Spectral gap of a quantum graph with 14 vertices and 15 wires

The wires are BC, CF, CK, DL, EI, FH, FM of length 1; AD, AJ, HI, IN of length 2; AB, BE, DH, EG of length 4. The Hamiltonian is −d²/dx², with ψ continuous and outgoing slopes that add up to zero at each vertex, so λ₁ = 0. Bound the gap λ₂. Does deleting a wire raise it or lower it?

Bounds are rounded outwards (lower ones down, upper ones up). Percentages and ratios come from the printed bounds.

Cutting AJ, CK, DL, EG, FM or IN disconnects the graph, so rearrangement compares it only with an interval of the same length 31 (Nicaise): λ₂ ≥ π²/961 ≥ 0.0102.

From above, take ψ linear on each wire, with A = −6, B = 0, C = 0, D = −6, E = 5, F = 0, G = 9, H = 0, I = 4, J = −7, K = 0, L = −6, M = 0, N = 5.

wire | ℓ | ∫ψ′² | ∫ψ | ∫ψ²
AB | 4 | 9 | −12 | 48
AD | 2 | 0 | −12 | 72
AJ | 2 | 1/2 | −13 | 254/3
BC | 1 | 0 | 0 | 0
BE | 4 | 25/4 | 10 | 100/3
CF | 1 | 0 | 0 | 0
CK | 1 | 0 | 0 | 0
DH | 4 | 9 | −12 | 48
DL | 1 | 0 | −6 | 36
EG | 4 | 4 | 28 | 604/3
EI | 1 | 1 | 9/2 | 61/3
FH | 1 | 0 | 0 | 0
FM | 1 | 0 | 0 | 0
HI | 2 | 8 | 4 | 32/3
IN | 2 | 1/2 | 9 | 122/3
all | 31 | 153/4 | 1/2 | 595

With its mean removed, λ₂ ≤ (153/4)/(595 − (1/2)²/31) = 1581/24593 ≤ 0.06429.

On all such functions, ∫ψ′² − 0.063∫ψ² has the diagonal (1.082, 1.311, 2.937, 1.603, 1.311, 2.937, 0.166, 1.603, 1.895, 0.458, 0.979, 0.979, 0.979, 0.458) and the off-diagonals −1.0105 for ℓ = 1, −0.521 for ℓ = 2 and −0.292 for ℓ = 4. Of its pivots 1.08, 1.23, 2.11, 1.33, 1.21, 2.44, 0.095, 1.11, 0.091, −0.093, 3.09, 0.476, 0.534, 0.012, one is negative, so these functions' gap exceeds 0.063. The rest of a general ψ vanishes at the vertices, adds its energy without a cross term, and costs at least π²/16. By Cauchy–Schwarz, 1/λ₂ ≤ 1/0.063 + 16/π², so λ₂ ≥ 0.05716. Dividing the wires into equal elements, the same two arguments give:

length | nodes | lower | upper | width/upper | time
1 | 30 | 0.06021 | 0.06059 | 0.63% | 2 ms
1/2 | 61 | 0.060262 | 0.060356 | 0.16% | 3 ms
1/4 | 123 | 0.060275 | 0.060299 | 0.040% | 10 ms
1/8 | 247 | 0.0602782 | 0.0602841 | 0.0098% | 50 ms

On a wire of length ℓ, a solution of energy k² is fixed by its end values, which allows an exact count. The number of levels below k² is Σ⌊kℓ/π⌋ plus the number of negative Gaussian pivots of the vertex matrix with diagonal Σ cot kℓ and off-diagonals −1/sin kℓ.

Here every kℓ is below π, so only the pivots count.

k | pivots, A to N | count
0.24551 | 4.41, 5.00, 8.59, 5.42, 4.92, 9.94, 0.372, 4.50, 0.150, −1.83, 7.42, 1.68, 2.20, 0.00054 | 1
0.24552 | 4.41, 5.00, 8.59, 5.41, 4.92, 9.94, 0.372, 4.50, 0.149, −1.84, 7.42, 1.68, 2.20, −0.00010 | 2

The count alone gives 0.0602751 ≤ λ₂ ≤ 0.0602801, and its lower bound is 5.9 times the first one. The elements' best lower bound is sharper, so in all 0.0602782 ≤ λ₂ ≤ 0.0602801.

Deleting a wire removes both a connection and some length. The same count is repeated for each wire that lies on a loop.

deleted | trial ψ at its vertices | new λ₂ ≥ | new λ₂ ≤ | change of midpoint
AB | −6, 0 | 0.037159 | 0.037160 | −38%
DH | −6, 0 | 0.037113 | 0.037114 | −38%
BE | 0, 5 | 0.042628 | 0.042629 | −29%
HI | 0, 4 | 0.030723 | 0.030725 | −49%
EI | 5, 4 | 0.036708 | 0.036709 | −39%
AD | −6, −6 | 0.051998 | 0.051999 | −14%
BC | 0, 0 | 0.058675 | 0.058676 | −2.7%
CF | 0, 0 | 0.058649 | 0.058651 | −2.7%
FH | 0, 0 | 0.057970 | 0.057971 | −3.8%

Among these, the largest fall is 49%, for HI.